Counting the levels of a potential that changes its power

In the continuum in three dimensions, H = −∇² + V(r) (ħ = 1, mass ½), with V(r) = 0.5(1 + r²)^(3/4). For E = 7, 5.5 and 4, limit the number N(ℓ) of levels below E with angular momentum ℓ, and the total Σ(2ℓ + 1)N(ℓ).

Limits and their constants are rounded outwards to the digits shown (lower ones down, upper ones up), before being turned into whole counts. The tables' limits and the percentages come from the printed numbers.

In t = ln r, N(ℓ) counts the levels of −d²/dt² − q below −λ², where λ = ℓ + ½ and q = r²(E − V). At E = 7, q = 7r² − 0.5r²(1 + r²)^(3/4), which peaks at r ≈ 3.9 and vanishes at 5.72. As q ≤ 45.06 ≤ 7.5², only ℓ ≤ 6 can count (Hardy). Each nodal interval needs its own share of ∫q₊^p dt, where q₊ = max(q, 0) (Bargmann for p = 1, otherwise Glaser–Martin–Grosse–Thirring):
∫q₊ dt ≈ 47.256, times 1/2, gives N ≤ 23.63/λ
∫q₊² dt ≈ 1429.1, times 3/16, gives N ≤ 268.0/λ³
∫q₊⁴ dt ≈ 1996800, times 945/8192, gives N ≤ 230400/λ⁷
∫√q₊ dt ≈ 10.947, times 2/π, gives N ≤ 6.97, as V is monotonic (Calogero–Cohn)
Solvable wells in t, with y ∝ r^b, give both limits. Morse's c + A(2y − y²) has ⌈(√A − √(λ² − c))/|b| − ½⌉ levels. A negative count means none. Interval arithmetic proves:
(a) Aimed at ℓ = 0, y = (r/3.9)² allows q ≥ 44(2y − y²), so N ≥ ⌈2.816 − λ/2⌉.
(b) Aimed at ℓ = 0, y = (r/3.9)^(3/2) allows q ≤ 46(2y − y²), so N ≤ ⌈4.022 − 2λ/3⌉.
The table has the three integral limits that depend on λ, which are to be rounded down, and the lettered ones, which are to be rounded up. Then come the range that all the limits prove, Calogero and Cohn's included, and the true N from a validated node count.
ℓ | p=1 | p=2 | p=4 | (a) | (b) | proved | N
0 | 47.3 | 2150 | 29500000 | 2.56 | 3.69 | 3–4 | 3
1 | 15.8 | 79.5 | 13500 | 2.06 | 3.03 | 3–4 | 3
2 | 9.46 | 17.2 | 378 | 1.56 | 2.36 | 2–3 | 2
3 | 6.76 | 6.26 | 35.9 | 1.06 | 1.69 | 2 | 2
4 | 5.26 | 2.95 | 6.17 | 0.56 | 1.03 | 1–2 | 1
5 | 4.30 | 1.62 | 1.52 | 0.06 | 0.36 | 1 | 1
6 | 3.64 | 0.98 | 0.47 | −0.44 | −0.31 | 0 | 0
The total, 56, is bracketed by 3 + 9 + 10 + 14 + 9 + 11 = 56 and 4 + 12 + 15 + 14 + 18 + 11 = 74. For ℓ ≤ 6, Bargmann alone allows 307, and all the integrals 125. Numerically, as λ rises from ½, N drops at λ ≈ 1.94, 3.87 and 5.77. These have Σλ ≈ 11.58 and Σλ³ ≈ 257.4, which are 49% and 96% of their Lieb–Thirring limits, 23.63 and 268.0.

At E = 5.5, q = 0.5r²(11 − (1 + r²)^(3/4)), which peaks at r ≈ 3.3 and vanishes at 4.84. As q ≤ 25.05 ≤ 5.5², only ℓ ≤ 4 can count. The integrals are about 26.225, 440.87, 190360 and 8.1500, so N ≤ 13.12/λ, 82.67/λ³, 21960/λ⁷ and 5.19.
(a) Aimed at ℓ = 0, y = (r/3.3)² allows q ≥ −0.06 + 25(2y − y²), so N ≥ ⌈2.000 − √(λ² + 0.06)/2⌉.
(b) Aimed at ℓ = 0, y = (r/3.3)^(3/2) allows q ≤ 0.08 + 25(2y − y²), so N ≤ ⌈17/6 − 2√(λ² − 0.08)/3⌉.
ℓ | p=1 | p=2 | p=4 | (a) | (b) | proved | N
0 | 26.3 | 662 | 2820000 | 1.72 | 2.56 | 2–3 | 2
1 | 8.75 | 24.5 | 1290 | 1.24 | 1.86 | 2 | 2
2 | 5.25 | 5.30 | 35.98 | 0.74 | 1.18 | 1–2 | 1
3 | 3.75 | 1.93 | 3.42 | 0.24 | 0.51 | 1 | 1
4 | 2.92 | 0.91 | 0.59 | −0.26 | −0.16 | 0 | 0
The total, 20, is bracketed by 2 + 6 + 5 + 7 = 20 and 3 + 6 + 10 + 7 = 26.

At E = 4, q = 4r² − 0.5r²(1 + r²)^(3/4), which peaks at r ≈ 2.7 and vanishes at 3.87. As q ≤ 11.36 ≤ 3.5², only ℓ ≤ 2 can count. The integrals are about 11.857, 90.373, 8022.7 and 5.4743, so N ≤ 5.929/λ, 16.95/λ³, 925.5/λ⁷ and 3.49.
(a) Aimed at ℓ = 0, y = (r/2.7)² allows q ≥ 11(2y − y²), so N ≥ ⌈1.158 − λ/2⌉.
(b) Aimed at ℓ = 2, y = (r/2.7)^(3/2) allows q ≤ 0.37 + 11(2y − y²), so N ≤ ⌈1.712 − 2√(λ² − 0.37)/3⌉ for λ² > 0.37.
(c) Aimed at ℓ = 0, y = (r/2.5)^(3/2) allows q ≤ 12(2y − y²), so N ≤ ⌈1.810 − 2λ/3⌉.
ℓ | p=1 | p=2 | p=4 | (a) | (b) | (c) | proved | N
0 | 11.9 | 136 | 119000 | 0.90 | none | 1.48 | 1–2 | 1
1 | 3.96 | 5.03 | 54.2 | 0.40 | 0.80 | 0.81 | 1 | 1
2 | 2.38 | 1.09 | 1.52 | −0.10 | 0.10 | 0.15 | 0–1 | 0
The total, 4, is bracketed by 1 + 3 = 4 and 2 + 3 + 5 = 10.